Lehmann's bounds on two ¹Σ⁺ levels of two electrons on three charges 1/2 (line with spacings R and 2R, R = 2.5 bohr)

Two electrons move in the continuum around fixed point charges: X(1), X(2) and X(3) lie on a line in that order, with spacings R and 2R, where R = 2.5. In atomic units Ĥ = h₁ + h₂ + 1/r₁₂, with h = −∇²/2 − (1/2)/r_X(1) − (1/2)/r_X(2) − (1/2)/r_X(3). Energies omit the Coulomb energy among the centres, (1/4)/2.5 + (1/4)/5 + (1/4)/7.5 ≈ 0.183. The point group is C∞v, of whose rotations about the z axis only multiples of 45° are used to sort the states. In the sector ¹Σ⁺ (totally symmetric), the levels are E₀ ≤ E₁ ≤ …, with each multiplet counted once. Enclose the lowest few together.

Energy bounds are rounded outwards (lower ones and ρ down, upper ones up), and certified gaps are rounded up. The height above E₀ and its percentage come from the printed bounds.

The states of h below −0.053 are counted by the eigenvalues above 1 of its Birman–Schwinger kernel. Expanding that in 1518 Sturmians, with a bound on the rest, shows that eigenvalue number 31 is at most 0.973, so there are only 30: 10×σ + 6×π + 3×δ + φ. Gaussian orbitals |i⟩ approximate those, and 5×σ + 3×π + δ more allow for correlation. Bounds on their residuals prove h ≥ Σ eᵢ|i⟩⟨i| − 0.053(1 − P), where P projects on all 43. These are the main ones used below, with their radius about the centre of charge, their mean inverse distance from each kind of centre (which shows where they sit) and their e:

orbital | √⟨r²⟩ | ⟨1/r_X(1)⟩ | ⟨1/r_X(2)⟩ | ⟨1/r_X(3)⟩ | e
1σ | 3.07 | 0.50 | 0.57 | 0.18 | −0.4208
2σ | 4.58 | 0.24 | 0.24 | 0.46 | −0.2912
3σ | 5.52 | 0.31 | 0.33 | 0.24 | −0.1969
4σ | 7.4 | 0.19 | 0.18 | 0.16 | −0.1496
5σ | 9.9 | 0.12 | 0.13 | 0.16 | −0.1194
6σ | 12 | 0.13 | 0.14 | 0.11 | −0.0935

Without repulsion a configuration has its bare energy, the sum of its e. A state with an electron outside P is only known to lie above −0.4208 − 0.053 = −0.4738, a ceiling on every bound from these orbitals. Bazley's projection restores part of the repulsion: by Cauchy–Schwarz, 1/r₁₂ is at least the operator that is (Q r₁₂ Q)⁻¹ on a set Q of configurations and 0 elsewhere, so that replacement lowers every level.

Alone in Q, a configuration is lifted by 1/⟨r₁₂⟩, which is less than its true ⟨1/r₁₂⟩, while the others stay at their bare energies. The lowest few are:

sector | configuration | bare | ⟨r₁₂⟩ | bare + 1/⟨r₁₂⟩ | ⟨1/r₁₂⟩
¹Σ⁺ | (1σ)² | −0.4208 − 0.4208 = −0.8416 | 3.343 | −0.54 | 0.399
¹Σ⁺ | 1σ 2σ | −0.4208 − 0.2912 = −0.7120 | 5.246 | −0.52 | 0.257
¹Σ⁺ | 1σ 3σ | −0.4208 − 0.1969 = −0.6177 | 5.120 | −0.42 | 0.303
¹Σ⁺ | (2σ)² | −0.2912 − 0.2912 = −0.5824 | 4.930 | −0.38 | 0.294
¹Σ⁺ | 1σ 4σ | −0.4208 − 0.1496 = −0.5704 | 7.204 | −0.43 | 0.185
¹Σ⁺ | 1σ 5σ | −0.4208 − 0.1194 = −0.5402 | 10.08 | −0.44 | 0.128
¹Σ⁺ | 1σ 6σ | −0.4208 − 0.0935 = −0.5143 | 11.41 | −0.43 | 0.126

That projection supplies a ρ ≤ Eₙ. Take the lowest n Ritz functions ψ of K correlated Gaussians, with upper bounds λ and residuals r = (Ĥ − λ)ψ. If their matrix of (Ĥ − x)(Ĥ − ρ) has k negative eigenvalues, then at least k levels lie between x and ρ, so Eₙ₋ₖ > x. That is Lehmann's bound. Even with half its kinetic energy, h is certified to stay above −0.6. So with T the electrons' kinetic energy and any s > 0, Ĥ + c ≥ (T + s)/2 for c = 1.2 + s/2. Dividing the product by Ĥ + c gives a weighted bound, in which (ρ + c)μ takes the place of ‖r‖² when x is near λ, for a certified μ ≥ 2⟨r|(T + s)⁻¹|r⟩. For comparison, "one by one" estimates the gap from applying that to single functions from the top down, each taking as its ρ the better of the result for the level above and Bazley's bound on it.

¹Σ⁺ has 15·16/2 (σ⊗σ) + 9·10/2 (π⊗π) + 4·5/2 (δ⊗δ) + 1·2/2 (φ⊗φ) = 176 configurations. With Q made from the lowest orbitals:

orbitals | size of Q | E₀ ≥ | E₁ ≥ | E₂ ≥
1 | 1 | −0.7120 | −0.6177 | −0.5824
2 | 3 | −0.6177 | −0.5704 | −0.5642
3 | 6 | −0.5704 | −0.5678 | −0.5402
5 | 7 | −0.5704 | −0.5670 | −0.5402
8 | 13 | −0.5669 | −0.5402 | −0.5143
13 | 22 | −0.5666 | −0.5143 | −0.5006
18 | 47 | −0.5664 | −0.4981 | −0.4880
30 | 83 | −0.5663 | −0.4978 | ceiling
36 | 121 | −0.5658 | −0.4965 | ceiling
43 | 176 | −0.5643 | −0.4944 | ceiling

Take n = 2, ρ = −0.474, s = 0.2 and c = 1.3. In brackets is each Ritz value's gap to its weighted lower bound, with both rounded outwards:

K | λ₀ | λ₁ | seconds
8 | −0.551 (0.603) | −0.478 (0.248) | 0.1
16 | −0.5592 (0.2559) | −0.4858 (0.1277) | 0.2
32 | −0.5614 (0.0291) | −0.4892 (0.0866) | 0.5
64 | −0.5619 (0.0029) | −0.4900 (0.0190) | 1.4
128 | −0.56209 (0.00035) | −0.4901 (0.0026) | 5.1
256 | −0.562102 (0.000040) | −0.49020 (0.00029) | 22

At K = 256, the certified gaps compare with the estimates from the matrix's diagonal alone:

level | ‖r‖²/(ρ − λ) | unweighted gap | μ(ρ + c)/(ρ − λ) | weighted gap | one by one
E₀ | 0.00180/0.088102 ≈ 0.020 | 0.039 | 4.13×10⁻⁶·0.826/0.088102 ≈ 3.9×10⁻⁵ | 0.000040 | 4.7×10⁻⁵
E₁ | 0.00172/0.01620 ≈ 0.11 | 0.089 | 5.56×10⁻⁶·0.826/0.01620 ≈ 0.00028 | 0.00029 | 0.00028

level | leading configurations (uncertified) | best enclosure | height above E₀
E₀ | (1σ)² 42%, 1σ 2σ 38% | [−0.562142, −0.562102] | —
E₁ | 1σ 2σ 32%, (1σ)² 31% | [−0.49049, −0.49020] | [0.071612, 0.071942] (±0.23%)